A wire network of four cells at flux 1/5 per square

1 1 · ·
1 1 1 2
3 1 1 ·
3 4 4 ·

Equal digits mark the unit squares of one cell, and thin wires follow the cells' outlines. With f = 1/5 flux quanta per square, bound the lowest eigenvalue λ of (−i d/ds − a)², where a is the vector potential along a wire and junctions are Kirchhoff. In a superconductor, λ sets the Little–Parks shift of Tc.

Bounds are rounded outwards (lower ones down, upper ones up). Percentages come from the printed bounds.

From the picture's lower left corner, the junctions are at A(3, 3), B(0, 2), C(3, 2), D(1, 1), E(3, 1), F(1, 0). A ring of length P whose flux is δ from an integer costs at least (2πδ/P)². Share out each wire's kinetic energy among rings:

cells enclosed | wires | P | flux | level | share | share×level ≥
1 | AB AC BD CE DE | 12 | 7/5 | π²/225 | 1/2 | 0.0219
2 | AC AC′ | 4 | 1/5 | π²/100 | 1/4 | 0.0246
3 | BD BF DF | 6 | 2/5 | 4π²/225 | 1/4 | 0.0438
4 | DE DF EF | 6 | 2/5 | 4π²/225 | 1/4 | 0.0438
1, 2 | AB AC′ BD CE DE | 14 | 8/5 | 4π²/1225 | 1/4 | 0.0080
1, 2, 3, 4 | AB AC′ BF CE EF | 16 | 12/5 | π²/400 | 1/4 | 0.0061

No wire's shares may exceed 1 in all, and each wire collects share×level from every ring through it. The phase θ is for later.

wire | cells beside it | ℓ | θ = 2πf∫x dy | share used | cost per probability
AB | 1 | 6 | 4π/5 | 1 | 0.0219 + 0.0080 + 0.0061 = 0.0360
AC | 1, 2 | 1 | −6π/5 | 3/4 | 0.0219 + 0.0246 = 0.0465
AC′ | 2 | 3 | −8π/5 | 3/4 | 0.0246 + 0.0080 + 0.0061 = 0.0387
BD | 1, 3 | 2 | −2π/5 | 1 | 0.0219 + 0.0438 + 0.0080 = 0.0737
BF | 3 | 3 | 0 | 1/2 | 0.0438 + 0.0061 = 0.0499
CE | 1 | 1 | −6π/5 | 1 | 0.0219 + 0.0080 + 0.0061 = 0.0360
DE | 1, 4 | 2 | 0 | 1 | 0.0219 + 0.0438 + 0.0080 = 0.0737
DF | 3, 4 | 1 | −2π/5 | 1/2 | 0.0438 + 0.0438 = 0.0876
EF | 4 | 3 | −6π/5 | 1/2 | 0.0438 + 0.0061 = 0.0499

The cheapest wire bounds the whole, so λ ≥ 0.0360, set by AB and CE. From above, London's trial state has constant modulus. If its phase winds (2, 0, 0, 0) times around the cells, its loop currents 2πj obey Kirchhoff's equations, with lengths as resistances and winding − flux as the source:

12j₁ − j₂ − 2j₃ − 2j₄ = 2 − 7/5
−j₁ + 4j₂ = −1/5
−2j₁ + 6j₃ − j₄ = −2/5
−2j₁ − j₃ + 6j₄ = −2/5

Thus j ≈ (0.02266, −0.04433, −0.07094, −0.07094), and Σj×(right side) ≈ 0.07921. Times 4π², over the total length 22, this gives λ ≤ 0.1422. The windings (1, 0, 0, 1) give the next-lowest value, 0.1776.

Solving on each wire gives an exact count. The levels below k² number Σ⌊kℓ/π⌋ plus the negative pivots of the Hermitian matrix with diagonal Σ cot kℓ and off-diagonals −Σexp(iθ)/sin kℓ.

Here every kℓ is below π, so only the pivots count.

k | pivots, A to F | count
0.2993 | 3.81, 1.76, 2.47, 3.91, 0.763, 0.026 | 0
0.2994 | 3.81, 1.76, 2.47, 3.90, 0.757, −0.0051 | 1

The count gives 0.089580 ≤ λ ≤ 0.089641. The rings reach 40% of that upper bound, and London's exceeds it by 59%.

The three methods at this and other fields:

flux f | rings' bound, best shares | λ | London's bound | windings
1/16 | 0.0226 | 0.0443 to 0.0444 | 0.0483 | (1, 0, 0, 0)
1/8 | 0.0260 | 0.0459 to 0.0460 | 0.0539 | (1, 0, 0, 0)
3/16 | 0.0377 | 0.0837 to 0.0838 | 0.138 | (2, 0, 0, 0)
1/5 | 0.0388 | 0.089580 to 0.089641 | 0.143 | (2, 0, 0, 0)
1/4 | 0.0342 | 0.0935 to 0.0936 | 0.163 | (2, 0, 0, 1)
3/8 | 0.0385 | 0.0948 to 0.0949 | 0.149 | (3, 0, 1, 1)
1/2 | 0.0258 | 0.0413 to 0.0414 | 0.138 | (4, 0, 1, 1)